Order of two Bloch levels at M in a simple cubic lattice with space group P4₂32

A particle in the infinite continuum has H = −∇² + V, with

V = −0.3 C₁ + 0.8 C₂ − 0.3 C₃ − 0.4 C₄
C₁ = cos(x + y) + cos(x − y) + cyclic
C₂ = sin x sin y sin z
C₃ = cos 2x cos y − cos 2x cos z + cyclic
C₄ = cos 2x cos y cos z + cyclic

Lengths are in units of a/2π and energies of (2πħ/a)²/2m, for a cube of side a. Reciprocal vectors G = (h, j, l) have integer entries, and |G|² = h² + j² + l².

At Bloch vector k = (1/2, 1/2, 0), sector A is even under (x, y, z) → (−x, y, −z) and (−y + π, x + π, z + π). Sector B is even under (−y + π, −x + π, −z + π), and odd under (−x, y, −z). Bound their lowest levels, E_A and E_B, and Δ = E_B − E_A. “+ cyclic” adds the two images, under x → y → z → x, of all the terms before it in its sum.

Bounds are rounded outwards (lower ones down, upper ones up), and each term in a sum's upper bound is rounded up. Percentages, and bounds on Δ for this V, come from the printed numbers.

Term by term V ≥ −(0.3×6 + 0.8×1 + 0.3×6 + 0.4×3) = −5.6, and subdividing the cell proves V ≥ v = −3.01.

Sector A has symmetrized waves of kinetic energy 0.5, 1.5, 2.5, …, of which 14 are needed.

function | kinetic energy t | mean square
f₁ = cos(x/2) sin(y/2) | 0.5 | 1/4
f₂ = sin(x/2) cos(y/2) sin z | 1.5 | 1/8
f₃ = cos(3x/2) sin(y/2) − cos(x/2) sin(3y/2) | 2.5 | 1/2
f₄ = sin(3x/2) cos(y/2) sin z − sin(x/2) cos(3y/2) sin z | 3.5 | 1/4
f₅ = cos(3x/2) sin(y/2) cos z + cos(x/2) sin(3y/2) cos z | 3.5 | 1/4
f₆ = cos(3x/2) sin(3y/2) | 4.5 | 1/4
f₇ = cos(x/2) sin(y/2) cos 2z | 4.5 | 1/8
f₈ = sin(3x/2) cos(3y/2) sin z | 5.5 | 1/8
f₉ = cos(5x/2) sin(y/2) + cos(x/2) sin(5y/2) | 6.5 | 1/2
f₁₀ = cos(3x/2) sin(y/2) cos 2z − cos(x/2) sin(3y/2) cos 2z | 6.5 | 1/4
f₁₁ = cos(5x/2) sin(y/2) cos z − cos(x/2) sin(5y/2) cos z | 7.5 | 1/4
f₁₂ = cos(5x/2) sin(3y/2) − cos(3x/2) sin(5y/2) | 8.5 | 1/2
f₁₃ = cos(3x/2) sin(3y/2) cos 2z | 8.5 | 1/8
f₁₄ = cos(5x/2) sin(3y/2) cos z + cos(3x/2) sin(5y/2) cos z | 9.5 | 1/4

C₁f₁ = −(1/2) f₁ − (1/2) f₃ + f₅ + (1/2) f₆
C₂f₁ = (1/4) f₂ + (1/4) f₄ − (1/4) f₈
C₃f₁ = −(1/4) f₃ − (1/2) f₅ + (1/2) f₆ + f₇ − (1/4) f₉ + (1/2) f₁₀ − (1/2) f₁₁ + (1/4) f₁₂
C₄f₁ = −(1/4) f₅ − (1/4) f₇ − (1/4) f₁₀ − (1/4) f₁₁ + (1/4) f₁₃ + (1/4) f₁₄
Vf₁ = 0.15 f₁ + 0.2 f₂ + 0.225 f₃ + 0.2 f₄ − 0.05 f₅ − 0.3 f₆ − 0.2 f₇ − 0.2 f₈ + 0.075 f₉ − 0.05 f₁₀ + 0.25 f₁₁ − 0.075 f₁₂ − 0.1 f₁₃ − 0.1 f₁₄

So f₁ has energy θ = 0.5 + 0.15 = 0.65, and squared couplings (after normalization) w₂ = 0.2²/2 = 0.02, w₃ = 0.225²×2 = 0.10125, w₄ = 0.2² = 0.04, w₅ = 0.05² = 0.0025, w₆ = 0.3² = 0.09, w₇ = 0.2²/2 = 0.02, w₈ = 0.2²/2 = 0.02, w₉ = 0.075²×2 = 0.01125, w₁₀ = 0.05² = 0.0025, w₁₁ = 0.25² = 0.0625, w₁₂ = 0.075²×2 = 0.01125, w₁₃ = 0.1²/2 = 0.005 and w₁₄ = 0.1² = 0.01. W = V − v is nonnegative with mean 3.16 in f₁, so Cauchy–Schwarz gives W ≥ |Wf₁⟩⟨Wf₁|/⟨f₁, Wf₁⟩ (Aronszajn). This rank-one term lifts the lowest level of −∇² + v from −2.51 to at least E, for any E between that and the next level, −1.51, at which Σ w/(t + v − E) ≤ 3.16²/(E + 2.51) − 3.16. At E = −1.52 the left side is 0.02/0.01 + 0.10125/1.01 + 0.0425/2.01 + 0.11/3.01 + 0.02/4.01 + 0.01375/5.01 + 0.0625/6.01 + 0.01625/7.01 + 0.01/8.01 ≤ 2.000 + 0.101 + 0.022 + 0.037 + 0.005 + 0.003 + 0.011 + 0.003 + 0.002 = 2.184 and the right is at least 6.926, so E_A ≥ −1.52. V averages 0.3 in f₃, so f₁ + u f₃ has energy (0.65 + 0.9 u + 5.6 u²)/(1 + 2 u²), and u = −0.1 gives E_A ≤ 0.61.

Sector B starts at t = 0.5, 1.5, 2.5, …, of which 14 are needed.

function | t | mean square
g₁ = sin(x/2) cos(y/2) | 0.5 | 1/4
g₂ = cos(x/2) sin(y/2) sin z | 1.5 | 1/8
g₃ = sin(3x/2) cos(y/2) − sin(x/2) cos(3y/2) | 2.5 | 1/2
g₄ = cos(3x/2) sin(y/2) sin z − cos(x/2) sin(3y/2) sin z | 3.5 | 1/4
g₅ = sin(3x/2) cos(y/2) cos z + sin(x/2) cos(3y/2) cos z | 3.5 | 1/4
g₆ = sin(3x/2) cos(3y/2) | 4.5 | 1/4
g₇ = sin(x/2) cos(y/2) cos 2z | 4.5 | 1/8
g₈ = cos(3x/2) sin(3y/2) sin z | 5.5 | 1/8
g₉ = sin(5x/2) cos(y/2) + sin(x/2) cos(5y/2) | 6.5 | 1/2
g₁₀ = sin(3x/2) cos(y/2) cos 2z − sin(x/2) cos(3y/2) cos 2z | 6.5 | 1/4
g₁₁ = sin(5x/2) cos(y/2) cos z − sin(x/2) cos(5y/2) cos z | 7.5 | 1/4
g₁₂ = sin(5x/2) cos(3y/2) − sin(3x/2) cos(5y/2) | 8.5 | 1/2
g₁₃ = sin(3x/2) cos(3y/2) cos 2z | 8.5 | 1/8
g₁₄ = sin(5x/2) cos(3y/2) cos z + sin(3x/2) cos(5y/2) cos z | 9.5 | 1/4

C₁g₁ = −(1/2) g₁ + (1/2) g₃ + g₅ + (1/2) g₆
C₂g₁ = (1/4) g₂ − (1/4) g₄ − (1/4) g₈
C₃g₁ = −(1/4) g₃ + (1/2) g₅ − (1/2) g₆ − g₇ + (1/4) g₉ + (1/2) g₁₀ − (1/2) g₁₁ + (1/4) g₁₂
C₄g₁ = −(1/4) g₅ − (1/4) g₇ + (1/4) g₁₀ + (1/4) g₁₁ + (1/4) g₁₃ + (1/4) g₁₄
Vg₁ = 0.15 g₁ + 0.2 g₂ − 0.075 g₃ − 0.2 g₄ − 0.35 g₅ + 0.4 g₇ − 0.2 g₈ − 0.075 g₉ − 0.25 g₁₀ + 0.05 g₁₁ − 0.075 g₁₂ − 0.1 g₁₃ − 0.1 g₁₄

Here θ = 0.5 + 0.15 = 0.65, and w₂ = 0.2²/2 = 0.02, w₃ = 0.075²×2 = 0.01125, w₄ = 0.2² = 0.04, w₅ = 0.35² = 0.1225, w₇ = 0.4²/2 = 0.08, w₈ = 0.2²/2 = 0.02, w₉ = 0.075²×2 = 0.01125, w₁₀ = 0.25² = 0.0625, w₁₁ = 0.05² = 0.0025, w₁₂ = 0.075²×2 = 0.01125, w₁₃ = 0.1²/2 = 0.005 and w₁₄ = 0.1² = 0.01. Now W has mean 3.16, and E = −1.52 lies between −2.51 and −1.51. The sum is 0.02/0.01 + 0.01125/1.01 + 0.1625/2.01 + 0.08/3.01 + 0.02/4.01 + 0.07375/5.01 + 0.0025/6.01 + 0.01625/7.01 + 0.01/8.01 ≤ 2.000 + 0.012 + 0.081 + 0.027 + 0.005 + 0.015 + 0.001 + 0.003 + 0.002 = 2.146, against 3.16²/0.99 − 3.16 ≥ 6.926, so E_B ≥ −1.52. V averages 0.025 in g₅, so g₁ + u g₅ has energy (0.65 − 0.7 u + 3.525 u²)/(1 + u²), and u = 0.12 gives E_B ≤ 0.61.

So far −2.13 ≤ Δ ≤ 2.13, which leaves the order open. Now let P project on a sector's n functions of least kinetic energy, listed above or not. Ritz's upper bound ignores the rest. Schur's lower bound keeps the couplings to them, but lowers V to −3.01 among them. Aronszajn's lowers W = V + 3.01 ≥ 0 to WP(PWP)⁻¹PW, and also bounds the second level, which Temple's inequality needs.

sector | n | Ritz (upper) | Schur | Aronszajn | Temple | (upper − best lower)/splitting | time
A | 1 | 0.65 | −1.53 | −1.52 | no bound | 1.9×10⁴% | 4 ms
A | 3 | 0.58 | 0.24 | 0.27 | no bound | 2777% | 4 ms
A | 7 | 0.533 | 0.494 | 0.495 | 0.365 | 340% | 4 ms
A | 18 | 0.51209 | 0.51136 | 0.51138 | 0.50437 | 6.4% | 6 ms
A | 41 | 0.511571 | 0.511523 | 0.511524 | 0.510717 | 0.42% | 10 ms
A | 92 | 0.51153068 | 0.51153060 | 0.51153060 | 0.51152822 | 0.00072% | 25 ms
B | 1 | 0.65 | −1.52 | −1.52 | no bound | 1.9×10⁴% | 4 ms
B | 3 | 0.63 | 0.05 | 0.11 | no bound | 4658% | 4 ms
B | 7 | 0.543 | 0.505 | 0.506 | 0.423 | 331% | 5 ms
B | 18 | 0.52344 | 0.52243 | 0.52245 | 0.51566 | 8.9% | 6 ms
B | 41 | 0.522738 | 0.522685 | 0.522685 | 0.521990 | 0.47% | 10 ms
B | 92 | 0.52269336 | 0.52269326 | 0.52269326 | 0.52269086 | 0.00090% | 25 ms

Hence 0.01116258 ≤ Δ ≤ 0.01116276, and A is lower. Among all the levels at this k (uncertified), E_A is band 3 and E_B is band 4.

First-order perturbation theory gives Δ = 0, missing the splitting. Second order gives 0.65 − 0.02/1 − 0.10125/2 − 0.0425/3 − 0.11/4 − 0.02/5 − 0.01375/6 − 0.0625/7 − 0.01625/8 − 0.01/9 ≈ 0.5193 for A, which is provably too high, by about 70% of |Δ|. For B it gives 0.65 − 0.02/1 − 0.01125/2 − 0.1625/3 − 0.08/4 − 0.02/5 − 0.07375/6 − 0.0025/7 − 0.01625/8 − 0.01/9 ≈ 0.5304, which is provably too high, by about 69% of |Δ|.

By Hellmann–Feynman, ⟨C⟩ is a level's slope in that term's amplitude. The means in the converged states are uncertified, and the last column is proved.

term | mean in f₁ | in state A | in g₁ | in state B | Δ without the term
C₁ | −1/2 | −0.09 | −1/2 | −0.10 | [0.00715, 0.00716]
C₂ | 0 | −0.11 | 0 | −0.11 | [0.00801, 0.00802]
C₃ | 0 | 0.22 | 0 | 0.18 | [−0.000001, 0.000001]
C₄ | 0 | 0.01 | 0 | −0.001 | [0.00783, 0.00784]